Closed walks for free fermions on an infinite decorated chain of four sites per cell

Each site has one fermion mode, and the number of particles is free. H is the sum of h over all shifts of the site numbers by multiples of 4. Enclose the ground-state energy per cell, e₀, for
  (a) h = (c₁†c₂ + c₁†c₃ − c₁†c₄ + c₂†c₄ + c₂†c₅ + c₂†c₆ + c₃†c₅ − c₃†c₇ + h.c.)
  (b) h = (−c₁†c₂ − c₁†c₃ − c₁†c₄ − c₂†c₄ − c₂†c₅ − c₂†c₆ − c₃†c₅ − c₃†c₇ + h.c.)
  (c) h = (−c₁†c₂ + c₁†c₃ − c₁†c₄ − c₂†c₄ − c₂†c₅ + c₂†c₆ − c₃†c₅ − c₃†c₇ + h.c.) − c₁†c₁ − c₂†c₂ − c₃†c₃ − c₄†c₄

Bounds, including intermediate ones, are rounded outwards (lower ones down, upper ones up). Percentages come from the rounded numbers as printed.

(a) Let T be the one-particle matrix, with traces per cell. Filling its negative levels gives e₀ = (tr T − S)/2, with S = tr |T|. S is bounded through the traces of powers of T, which are sums over closed walks. Here tr T = 0. Applied to each site's unit vector, T, T² and T³ give the nonzero amplitudes (with × marking repeats)
  site 1: {−1, 1 ×4}, {−1 ×4, 1 ×5, 2 ×2, 5}, {−5, −2, −1 ×4, 1 ×5, 2, 3 ×3, 9 ×3, 10}
  site 2: {1 ×5}, {−1, 1 ×10, 2, 5}, {−1 ×2, 1 ×5, 2 ×4, 3, 5, 8 ×2, 9, 10}
  site 3: {−1 ×2, 1 ×2}, {−1 ×6, 1 ×6, 2, 4}, {−7 ×2, −4, −2 ×2, −1 ×4, 1 ×3, 2 ×2, 3 ×3, 9 ×2}
  site 4: {−1, 1}, {−1 ×3, 1 ×3, 2}, {−5, −2, −1 ×2, 1 ×3, 2 ×2, 3, 5}
Their squared norms add up to tr T² = 5 + 5 + 4 + 2 = 16, tr T⁴ = 42 + 40 + 32 + 10 = 124 and tr T⁶ = 412 + 366 + 326 + 76 = 1180. By Hölder's inequality, √((tr T²)³/tr T⁴) ≤ S ≤ √(n tr T²) for n sites. That is √(16³/124) ≤ S ≤ √(4·16), or 5.7473 ≤ S ≤ 8.

By the rows' sums of absolute values, every level has a size x between 0 and 5. Sum over the levels a polynomial that is nonnegative there, and whose only odd power is x:
  (x − 2)²(5 − x)(x + 9) = −x⁴ + 57x² − 196x + 180, so S ≤ (−124 + 57·16 + 180·4)/196 = 377/49 ≤ 7.6939
  (x² − 4x + 3)²(x² + 8x + 19) = x⁶ − 23x⁴ + 235x² − 384x + 171, so S ≤ (1180 − 23·124 + 235·16 + 171·4)/384 = 231/32 ≤ 7.2188
  x(2x − 5)²(5 − x)(8x² + 80x + 225) = −32x⁶ + 1300x⁴ − 18125x² + 28125x, so S ≥ (32·1180 − 1300·124 + 18125·16)/28125 ≥ 5.9221
Finally, e₀ = −S/2.

Hence −3.6094 ≤ e₀ ≤ −2.9610, a gap of 22% of the upper bound's depth below the spectrum's mean (at 0). A grid of wavevectors gives −3.467 (uncertified).

(b) Here tr T = 0. Applied to each site's unit vector, T, T² and T³ give the nonzero amplitudes
  site 1: {−1 ×5}, {1 ×9, 2 ×3, 5}, {−11, −10, −9 ×2, −7, −6, −5 ×2, −4, −3 ×5, −2 ×2, −1 ×5}
  site 2: {−1 ×5}, {1 ×11, 2 ×3, 5}, {−11, −10 ×3, −7, −6, −5 ×2, −4 ×2, −3, −2 ×7, −1 ×5}
  site 3: {−1 ×4}, {1 ×12, 2, 4}, {−9 ×2, −7 ×2, −5 ×2, −4 ×2, −3 ×3, −2 ×6, −1 ×5}
  site 4: {−1 ×2}, {1 ×6, 2 ×2}, {−7 ×2, −3 ×3, −2 ×8, −1 ×3}
So tr T² = 5 + 5 + 4 + 2 = 16, tr T⁴ = 46 + 48 + 32 + 14 = 140 and tr T⁶ = 592 + 630 + 398 + 160 = 1780. By Hölder's inequality, √(16³/140) ≤ S ≤ √(4·16), or 5.4089 ≤ S ≤ 8.

Now x ≤ 5:
  (x − 2)²(5 − x)(x + 9) = −x⁴ + 57x² − 196x + 180, so S ≤ (−140 + 57·16 + 180·4)/196 = 373/49 ≤ 7.6123
  (x² − 5x + 5)²(x² + 10x + 30) = x⁶ − 35x⁴ + 575x² − 1250x + 750, so S ≤ (1780 − 35·140 + 575·16 + 750·4)/1250 = 7.264
  x(2x − 5)²(5 − x)(8x² + 80x + 225) = −32x⁶ + 1300x⁴ − 18125x² + 28125x, so S ≥ (32·1780 − 1300·140 + 18125·16)/28125 ≥ 5.8652
Finally, e₀ = −S/2.

Hence −3.632 ≤ e₀ ≤ −2.9326, a gap of 24% of the upper bound's depth below the spectrum's mean (at 0). A grid of wavevectors gives −3.426.

(c) Here tr T = −4. Applied to each site's unit vector, T, T² and T³ give the nonzero amplitudes
  site 1: {−1 ×5, 1}, {−1 ×4, 1 ×4, 2, 3, 6}, {−14, −11 ×2, −7 ×2, −2 ×2, −1 ×5, 1 ×3, 2 ×4, 3, 7}
  site 2: {−1 ×4, 1 ×2}, {−1 ×6, 1 ×4, 2, 3, 6}, {−14, −11 ×2, −7, −4, −1 ×5, 1 ×3, 2, 3 ×3, 8 ×2}
  site 3: {−1 ×4, 1}, {−1 ×4, 1 ×8, 5}, {−9, −7 ×3, −4, −3, −2, −1 ×6, 1 ×2, 2 ×3, 3, 7}
  site 4: {−1 ×3}, {−1 ×2, 1 ×2, 3 ×3}, {−11 ×2, −9, −3, −2, −1 ×2, 1 ×2, 2 ×2, 3}
So tr T² = 6 + 6 + 5 + 3 = 20, tr T⁴ = 57 + 59 + 37 + 31 = 184 and tr T⁶ = 626 + 670 + 335 + 357 = 1988. By Hölder's inequality, √(20³/184) ≤ S ≤ √(4·20), or 6.5938 ≤ S ≤ 8.9443.

Now x ≤ 6:
  (x − 2)²(6 − x)(x + 10) = −x⁴ + 72x² − 256x + 240, so S ≤ (−184 + 72·20 + 240·4)/256 = 277/32 ≤ 8.6563
  (x² − 5x + 5)²(x² + 10x + 30) = x⁶ − 35x⁴ + 575x² − 1250x + 750, so S ≤ (1988 − 35·184 + 575·20 + 750·4)/1250 = 8.0384
  x(x − 3)²(6 − x)(2x² + 24x + 81) = −2x⁶ + 117x⁴ − 2349x² + 4374x, so S ≥ (2·1988 − 117·184 + 2349·20)/4374 ≥ 6.7279
Finally, e₀ = (−4 − S)/2.

Hence −6.0192 ≤ e₀ ≤ −5.3639, a gap of 19% of the upper bound's depth below the spectrum's mean (at −2). A grid of wavevectors gives −5.775.